The magnetization curve of the spin-(5/2, ½) XXZ chain with single-ion anisotropy

Each cell n ∈ ℤ has spins aₙ and bₙ of lengths 5/2 and ½ (ħ = 1), and

H = H₀ − h Sᶻ_total, with H₀ = Σₙ [aˣₙbˣₙ + aʸₙbʸₙ + bˣₙaˣₙ₊₁ + bʸₙaʸₙ₊₁ + 1.5 (aᶻₙbᶻₙ + bᶻₙaᶻₙ₊₁) − 0.5 (aᶻₙ)²].

Bound M, the ground state's Sᶻ per cell, for h ≥ 0.

Bounds on energies, M and h are rounded outwards (lower ones down, upper ones up). Widths come from the printed bounds.

Let e(h) be the ground-state energy per cell. At h = 5.25, the translates of

K = 0.1 (aˣ₁bˣ₁ + aʸ₁bʸ₁) + 0.9 (aˣ₂bˣ₂ + aʸ₂bʸ₂) + bˣ₁aˣ₂ + bʸ₁aʸ₂ + 1.6 aᶻ₁bᶻ₁ − 0.1 aᶻ₂bᶻ₂ + 1.5 bᶻ₁aᶻ₂ + 0.6 (aᶻ₁)² − 1.1 (aᶻ₂)² − 1.6 aᶻ₁ − 3.65 aᶻ₂ − 5.6 bᶻ₁ + 0.35 bᶻ₂

add up to H. The lowest sectors of K begin at −16.680 for total Sᶻ = 2 (16 states), −17.707 for 3 (12), −17.643 for 4 (8) and −17.429 for 5 (4). So e(5.25) ≥ −17.707.

Below, L ≤ e comes in the same way from clusters of up to seven spins, with optimized weights. These are separate certificates, which are not printed, and L(5.25) = −17.63516 improves on the bound from K. A matrix-product state with ⟨H₀⟩ ≤ ε and magnetization m (both rounded safely) gives e ≤ U = ε − hm, rounded up. Reversing all spins shows that M ≥ 0 for h > 0. A ground state at h is a trial state at h′, so (h′ − h)M ≤ U(h) − L(h′), and the best h′ on each side gives the last column. A cluster certificate proves M = 3 for h > 8.083.

h | ε | m | U | L | proved M
0 | −7.13512 | 2 | −7.13512 | −7.13518 | within ±2.01
0.75 | −7.13512 | 2 | −8.63512 | −8.63516 | 1.99992 to 2.00001
1.5 | −7.13512 | 2 | −10.13512 | −10.13516 | 1.99996 to 2.00002
2.25 | −7.13512 | 2 | −11.63512 | −11.63515 | 1.99997 to 2.00002
3 | −7.13512 | 2 | −13.13512 | −13.13515 | 1.99998 to 2.00002
3.75 | −7.13512 | 2 | −14.63512 | −14.63515 | 1.99998 to 2.00003
4.5 | −7.13512 | 2 | −16.13512 | −16.13516 | 1.99998 to 2.00004
5.25 | −7.13512 | 2 | −17.63512 | −17.63516 | 1.99999 to 2.00007
6 | −7.13512 | 2 | −19.13512 | −19.13518 | 1.99999 to 2.00014
6.75 | −7.13512 | 2 | −20.63512 | −20.63522 | 1.999 to 2.025
7.5 | −5.5147 | 2.2174 | −22.1452 | −22.1537 | 2.01 to 2.64
8.25 | 0.625 | 3 | −24.125 | −24.125 | 3

The trial energy −7.13512 − 2h exceeds L(0) by at most 0.00006 and L(6.75) by at most 0.0001, so 2 − 0.00006/h ≤ M ≤ 2 + 0.0001/(6.75 − h) in between. For 1.6875 ≤ h ≤ 5.0625, this keeps M within 1.99996 to 2.00006, where 2 is 2/3 of saturation. The trial state at h = 0 has, averaged over n, ⟨aᶻₙ⟩ = 2.473, ⟨bᶻₙ⟩ = −0.473, ⟨aˣₙbˣₙ + aʸₙbʸₙ⟩ = −0.257, ⟨bˣₙaˣₙ₊₁ + bʸₙaʸₙ₊₁⟩ = −0.257, ⟨aᶻₙbᶻₙ⟩ = −1.183, ⟨bᶻₙaᶻₙ₊₁⟩ = −1.183 and ⟨(aᶻₙ)²⟩ = 6.143.

At h = 3.75, the rows 0.75 and 5.25 give (−8.63516 + 14.63512)/3 ≤ M ≤ (−14.63512 + 17.63516)/1.5. That interval depends on the cluster (a run of sites in the order a₁, b₁, a₂, …) as follows. The row a₁…b₂ beats the −17.707 of K on the same cluster, because K has simple weights in place of the optimal ones.

best of up to three clusters of each length, by the sum of both L | L(0.75) | L(5.25) | M(3.75) | width, as a part of saturation | time
b₁a₂b₂ | −8.787 | −17.674 | 1.949 to 2.026 | 2.6% | 0.05 s
a₁…b₂ | −8.6391 | −17.6391 | 1.9986 to 2.0027 | 0.14% | 0.1 s
b₁…b₃ | −8.63534 | −17.63526 | 1.99992 to 2.00010 | 0.0060% | 0.2 s
a₁…b₃ | −8.63524 | −17.63526 | 1.99996 to 2.00010 | 0.0047% | 1 s
first table (up to 7 spins) | −8.63516 | −17.63516 | 1.99998 to 2.00003 | 0.0017% | 2 s

The rounded table can't prove an exactly flat plateau, but it limits how wide one can be. A state of magnetization M has ⟨H₀⟩ ≥ L + hM for every row of the first table. To be a ground state it must lie at or below every trial energy, which is possible only between the fields listed here for chosen values of M.

M | ⟨H₀⟩ ≥ | lowest h | highest h
0 | −7.13518 | 0 | (−7.13512 + 7.13518)/2 ≤ 0.01
1 | −7.13518 | 0 | (−7.13512 + 7.13518)/(2 − 1) ≤ 0.01
2 | −7.13515 | 0 | (−5.5147 + 7.13515)/(2.2174 − 2) ≤ 7.46